Ground-state bootstrap of a circuit of five Josephson junctions on four islands

Superconducting islands 1, 2, 3 and 4 and the ground, 0, are joined by the junctions 1–0, 1–4 (flux phase π), 2–3, 3–0 and 4–0 (area 0.5). A junction of the default area, 1, has capacitance C and Josephson energy 2, in units of e²/2C. A further capacitance C joins each of 1–2, 2–3 and 3–4. H = 4nᵀc⁻¹n + V, where c is the capacitance matrix in units of C, nⱼ = −i ∂/∂φⱼ counts Cooper pairs, with no cut-off, and
  V = −2 cos φ₁ − 2 cos φ₃ − cos φ₄ + 2 cos(φ₁ − φ₄) − 2 cos(φ₂ − φ₃).
Bound the ground energy E₀ on both sides.

Bounds, including derived ones, are rounded outwards (lower ones down, upper ones up). Gaps and growth factors come from the printed numbers.

Here c = [3, −1, 0, −1; −1, 3, −2, 0; 0, −2, 4, −1; −1, 0, −1, 2.5], so the charging energy is (34n₁² + 44n₁n₂ + 32n₁n₃ + 40n₁n₄ + 46n₂² + 56n₂n₃ + 40n₂n₄ + 34n₃² + 40n₃n₄ + 40n₄²)/15. The ground state is invariant under (φ₁, φ₂, φ₃, φ₄) → (−φ₁, −φ₂, −φ₃, −φ₄). For an angle θ, write i[H, θ] = 2κm with [θ, m] = i, and V′ = i[m, V]. The stationarity of m sin tθ is the recursion 2κt⟨m cos tθ m⟩ = ⟨V′ sin tθ⟩ − ½κt³⟨cos tθ⟩. For instance, at t = 1:
  θ = φ₁: κ = 34/15, m = (17n₁ + 11n₂ + 8n₃ + 10n₄)/17, V′ = (34 sin φ₁ + 16 sin φ₃ + 10 sin φ₄ − 14 sin(φ₁ − φ₄) + 6 sin(φ₂ − φ₃))/17
    ⟨m cos θ m⟩ = (255 − 289⟨cos φ₁⟩ − 105⟨cos φ₄⟩ − 255⟨cos 2φ₁⟩ − 120⟨cos(φ₁ + φ₃)⟩ − 75⟨cos(φ₁ + φ₄)⟩ + 75⟨cos(φ₁ − φ₄)⟩ + 120⟨cos(φ₁ − φ₃)⟩ + 105⟨cos(2φ₁ − φ₄)⟩ − 45⟨cos(φ₁ + φ₂ − φ₃)⟩ + 45⟨cos(φ₁ − φ₂ + φ₃)⟩)/1156
  θ = φ₁ − φ₄: κ = 34/15, m = (7n₁ + n₂ − 2n₃ − 10n₄)/17, V′ = (14 sin φ₁ − 4 sin φ₃ − 10 sin φ₄ − 34 sin(φ₁ − φ₄) + 6 sin(φ₂ − φ₃))/17
    ⟨m cos θ m⟩ = (−255 + 75⟨cos φ₁⟩ + 105⟨cos φ₄⟩ − 289⟨cos(φ₁ − φ₄)⟩ − 105⟨cos(2φ₁ − φ₄)⟩ + 30⟨cos(φ₁ + φ₃ − φ₄)⟩ − 75⟨cos(φ₁ − 2φ₄)⟩ − 30⟨cos(φ₁ − φ₃ − φ₄)⟩ + 255⟨cos(2φ₁ − 2φ₄)⟩ − 45⟨cos(φ₁ + φ₂ − φ₃ − φ₄)⟩ + 45⟨cos(φ₁ − φ₂ + φ₃ − φ₄)⟩)/1156

For a real periodic F, H is the local energy ε = (H exp F)/exp F plus a positive form in the operators ∂ⱼ − ∂ⱼF. Take
  F = 0.4 cos φ₁ + 0.5 cos φ₃ + 0.2 cos φ₄ − 0.4 cos(φ₁ − φ₄) + 0.6 cos(φ₂ − φ₃)
  ∂₁F = −0.4 sin φ₁ + 0.4 sin(φ₁ − φ₄)
  ∂₂F = −0.6 sin(φ₂ − φ₃)
  ∂₃F = −0.5 sin φ₃ + 0.6 sin(φ₂ − φ₃)
  ∂₄F = −0.2 sin φ₄ − 0.4 sin(φ₁ − φ₄)
  ε = (−1481 − 1480 cos φ₁ − 180 cos φ₂ − 1300 cos φ₃ − 476 cos φ₄ + 272 cos 2φ₁ + 320 cos(φ₁ + φ₃) + 160 cos(φ₁ + φ₄) + 1480 cos(φ₁ − φ₄) − 320 cos(φ₁ − φ₃) − 1560 cos(φ₂ − φ₃) + 425 cos 2φ₃ + 200 cos(φ₃ + φ₄) − 200 cos(φ₃ − φ₄) + 80 cos 2φ₄ − 224 cos(2φ₁ − φ₄) + 144 cos(φ₁ + φ₂ − φ₃) + 80 cos(φ₁ + φ₃ − φ₄) − 160 cos(φ₁ − 2φ₄) − 80 cos(φ₁ − φ₃ − φ₄) − 144 cos(φ₁ − φ₂ + φ₃) + 180 cos(φ₂ − 2φ₃) + 272 cos(2φ₁ − 2φ₄) − 144 cos(φ₁ + φ₂ − φ₃ − φ₄) + 144 cos(φ₁ − φ₂ + φ₃ − φ₄) + 432 cos(2φ₂ − 2φ₃))/1500
A sum of squares proves ε ≥ −3.8, so E₀ ≥ −3.8.

At level L, an operator O combines products of up to L of V's exponentials, and of up to L − 1 with one nⱼ. Every state has ⟨O†O⟩ ≥ 0, and the ground state is stationary and has ⟨O†[H, O]⟩ ≥ 0 too. The least and greatest ⟨H⟩ that they allow bound E₀, by exactly checked semidefinite duals. The gap is from the lower bound to the best trial energy, relative to the energy gained from V, −E₀ ≈ 2.75.

L | operators | lower, from ⟨O†O⟩ alone | lower | upper | gap | seconds
1 | 15 | −3.44 | −3.18 | none | 0.16 | 0.08
2 | 99 | −2.820 | −2.764 | −0.70 | 0.0065 | 72

Trial states give E₀ ≤ −1.63 (a product state) and E₀ ≤ −2.746 (all |nⱼ| ≤ 6). With constraints left out at level 2:

restriction | lower | distance from the best trial energy grows by
only multiples of one term's angle | −2.777 | ×1.7
⟨O†[H, O]⟩ ≥ 0 only at level 1, stationarity kept | −2.815 | ×3.8
no new operator uses φ₂ − φ₃ | −2.88 | ×7.4

The constraints bound other means too. The last two columns are uncertified.

mean of | certified at level 2, with ⟨H⟩ ≤ the trial energy | an optimum of ⟨O†O⟩ ≥ 0 at level 1 | product state
cos φ₁ | [0.46, 0.57] | 0.56 | 0.60
cos(φ₁ − φ₄) | [−0.54, −0.42] | −0.53 | −0.044

With a flux phase of 0 on junction 1–4 instead, level 2 and a trial state put E₀ in [−3.636, −3.610], lower by at least 0.846. Second-order perturbation theory gives −4.08, which is provably too low.